Ground-state bootstrap of a soft mode with two components

On the whole of ℝ², with ħ = 1, H = ½(p_x² + p_y²) + V and
  V = 0.25(x² + y²) + (x² + y²)² + x²y² + 0.5(x² + y²)³.
Bound the ground energy E₀ on both sides.

Bounds, including derived ones, are rounded outwards (lower ones down, upper ones up). Widths, growth factors and percentages come from the printed numbers, and keep two significant digits.

Expanded, V = 0.5x⁶ + 1.5x⁴y² + 1.5x²y⁴ + 0.5y⁶ + x⁴ + 3x²y² + y⁴ + 0.25x² + 0.25y². The ground state is invariant under y → −y, x → −x and (x, y) → (y, x). The partial derivatives of V are
  V_x = 3x⁵ + 6x³y² + 3xy⁴ + 4x³ + 6xy² + 0.5x
  V_y = 3x⁴y + 6x²y³ + 3y⁵ + 6x²y + 4y³ + 0.5y
Stationarity, ⟨[H, O]⟩ = 0, gives
  O = xp_x: ⟨p_x²⟩ = 3⟨x⁶⟩ + 6⟨x⁴y²⟩ + 3⟨x²y⁴⟩ + 4⟨x⁴⟩ + 6⟨x²y²⟩ + 0.5⟨x²⟩
So E₀ = ⟨ε⟩, with ε = 2x⁶ + 6x⁴y² + 6x²y⁴ + 2y⁶ + 3x⁴ + 9x²y² + 3y⁴ + 0.5x² + 0.5y².

Every state has ⟨O†O⟩ ≥ 0, and the ground state also has ⟨O†[H, O]⟩ ≥ 0, as O cannot lower its energy. For O = ∂_x + W, with a polynomial W, these are ⟨P⟩ ≥ 0 and ⟨N⟩ ≥ 0, where
  P = xV_x + W² − W_x, N = ½V_xx − 2WV_x + 0.5|∇W|², and likewise in the other variables.

From below:
  O = ∂_x + 1.8x + 0.7x³ + 0.9xy²: P₁ = 3.49x⁶ + 7.26x⁴y² + 3.81x²y⁴ + 6.52x⁴ + 9.24x²y² + 1.64x² − 0.9y² − 1.8
  O = ∂_y + 1.8y + 0.9x²y + 0.7y³: P₂ = 3.81x⁴y² + 7.26x²y⁴ + 3.49y⁶ + 9.24x²y² + 6.52y⁴ − 0.9x² + 1.64y² − 1.8
  ε − 0.51P₁ − 0.51P₂ = 0.2201x⁶ + 0.3543x⁴y² + 0.3543x²y⁴ + 0.2201y⁶ − 0.3252x⁴ − 0.4248x²y² − 0.3252y⁴ + 0.1226x² + 0.1226y² + 1.836
This equals 1.832 + Σ vᵀGv, where the positive pivots of G's Gaussian elimination show that it is a sum of squares:
  v = (x², 1), G = [0.0144, −0.00685; −0.00685, 0.004], pivots ≈ 0.014, 7.4×10⁻⁴
  v = (xy², x³, x), G = [0.1099, 0.1372, −0.11692; 0.1372, 0.2201, −0.1698; −0.11692, −0.1698, 0.1363], pivots ≈ 0.11, 0.049, 2.7×10⁻⁴
  v = (y³, x²y, y), G = [0.2201, 0.1222, −0.1626; 0.1222, 0.0799, −0.09548; −0.1626, −0.09548, 0.1226], pivots ≈ 0.22, 0.012, 2.3×10⁻⁴
Hence E₀ ≥ 1.832.

From above:
  O = ∂_x + 3.3x: N₃ = −19.8x⁶ − 39.6x⁴y² − 19.8x²y⁴ − 18.9x⁴ − 30.6x²y² + 1.5y⁴ + 2.7x² + 3y² + 5.695
  O = ∂_y + 3.3y: N₄ = −19.8x⁴y² − 39.6x²y⁴ − 19.8y⁶ + 1.5x⁴ − 30.6x²y² − 18.9y⁴ + 3x² + 2.7y² + 5.695
  −ε − 0.16N₃ − 0.16N₄ = 1.168x⁶ + 3.504x⁴y² + 3.504x²y⁴ + 1.168y⁶ − 0.216x⁴ + 0.792x²y² − 0.216y⁴ − 1.412x² − 1.412y² − 1.8224
This equals −2.55 + Σ vᵀGv:
  v = (y², x², 1), G = [1.364, 1.476, −0.9825; 1.476, 1.62, −1.071; −0.9825, −1.071, 0.7276], pivots ≈ 1.4, 0.023, 0.017
  v = (x³, x), G = [1.168, −0.918; −0.918, 0.73], pivots ≈ 1.2, 0.0085
  v = (y³, x²y, y), G = [1.168, 1.752, −0.79; 1.752, 3.504, −1.08; −0.79, −1.08, 0.553], pivots ≈ 1.2, 0.88, 0.0061
Hence E₀ ≤ 2.55.

From above:
  O = ∂_x − 0.4x + 3x³ + 4.4xy²: P₅ = 12x⁶ + 32.4x⁴y² + 22.36x²y⁴ + 1.6x⁴ + 2.48x²y² − 8.34x² − 4.4y² + 0.4
  O = ∂_x + 2.8x + 0.2xy²: N₆ = −1.2x⁶y² − 2.4x⁴y⁴ − 1.2x²y⁶ − 16.8x⁶ − 35.2x⁴y² − 19.2x²y⁴ − 14.9x⁴ − 24.72x²y² + 1.52y⁴ + 3.2x² + 3.56y² + 4.17
  O = ∂_y − 0.4y + 4.4x²y + 3y³: P₇ = 22.36x⁴y² + 32.4x²y⁴ + 12y⁶ + 2.48x²y² + 1.6y⁴ − 4.4x² − 8.34y² + 0.4
  O = ∂_y + 2.8y + 0.2x²y: N₈ = −1.2x⁶y² − 2.4x⁴y⁴ − 1.2x²y⁶ − 19.2x⁴y² − 35.2x²y⁴ − 16.8y⁶ + 1.52x⁴ − 24.72x²y² − 14.9y⁴ + 3.56x² + 3.2y² + 4.17
  −ε − 0.168P₅ − 0.241N₆ − 0.168P₇ − 0.241N₈ = 0.5784x⁶y² + 1.1568x⁴y⁴ + 0.5784x²y⁶ + 0.0328x⁶ − 2.08928x⁴y² − 2.08928x²y⁴ + 0.0328y⁶ − 0.04422x⁴ + 2.08176x²y² − 0.04422y⁴ + 0.01116x² + 0.01116y² − 2.14434
This equals −2.16 + Σ vᵀGv:
  v = (y², x², 1), G = [0.01138, 0.01088, −0.00762; 0.01088, 0.01138, −0.00762; −0.00762, −0.00762, 0.01566], pivots ≈ 0.011, 9.8×10⁻⁴, 0.010
  v = (x³, x), G = [0.0328, −0.0278; −0.0278, 0.0264], pivots ≈ 0.033, 0.0028
  v = (y³, y), G = [0.0328, −0.0278; −0.0278, 0.0264], pivots ≈ 0.033, 0.0028
  v = (x³y + xy³, xy), G = [0.5784, −1.04464; −1.04464, 2.06], pivots ≈ 0.58, 0.17
Hence E₀ ≤ 2.16.

Give weight 1 to x and y and weight 3 to each momentum. Both conditions, for all O up to a total weight, and stationarity, for products of two such O, form a semidefinite program in the moments. Its least and greatest ⟨H⟩ bound E₀, and its duals are checked exactly. The width between the bounds is relative to the zero-point energy, E₀ − min V ≈ 1.86.

constraints | free moments | lower | upper | width | seconds
⟨V⟩ with position moments only | 5 | 0 | none | — | 0.02
weight 3, without ⟨O†[H, O]⟩ ≥ 0 | 5 | 1.836 | none | — | 0.03
weight 3 (12 operators) | 7 | 1.836 | 2.17 | 0.18 | 0.06
weight 4 (21 operators) | 12 | 1.8459 | 1.8576 | 0.0063 | 0.1
weight 5 (33 operators) | 18 | 1.85471 | 1.855160 | 2.4×10⁻⁴ | 0.2
weight 6 (51 operators) | 24 | 1.8550795 | 1.8550879 | 4.5×10⁻⁶ | 0.3
weight 7 (75 operators) | 33 | 1.85508595 | 1.85508596 | 5.4×10⁻⁹ | 0.6

Trial states give E₀ ≤ 1.869 (Hartree product) and E₀ ≤ 1.85508596 (44 oscillator states a variable). The bootstrap's upper bound passes the first at weight 4.

With constraints left out at weight 5, each bound's distance from the opposite end of the best interval, [1.85508595, 1.85508596], grows by the factor in brackets:

restriction | lower | upper
momenta appear in no product | 1.8535 (×4.2) | 2.12 (×3600)
no O above weight 3 mixes variables | 1.8524 (×7.1) | 1.939 (×1100)
⟨O†O⟩ only without momenta | 1.28 (×1500) | 1.900 (×610)
⟨O†[H, O]⟩ ≥ 0 only to weight 4, stationarity kept | 1.85471 (×1.0) | 1.8574 (×31)
⟨O†O⟩ only to weight 4 | 1.8479 (×19) | 1.85559 (×6.8)

The same constraints bound other means. The further columns are uncertified.

mean of | certified at weight 5 | a loose optimum at weight 3, without ⟨O†[H, O]⟩ ≥ 0 | Hartree product state
x² | [0.20422, 0.20439] | 0.20 | 0.20
x²y² | [0.03740, 0.03756] | 0.039 | 0.040
x⁴ | [0.11441, 0.11466] | 0.12 | 0.11
p_x² | [1.25445, 1.25501] | 1.24 | 1.27

The covariance of x² and y² is in [−0.00438, −0.00414], so they are anticorrelated. A Gaussian with variances 0.19 and 0.19 gives E₀ ≤ 1.9004, above the best upper bound by 2.4% of the zero-point energy. The harmonic approximation min V + ½Σω, with min V ≈ 0 and ω ≈ 0.71, 0.71, gives 0.71, which is provably too low.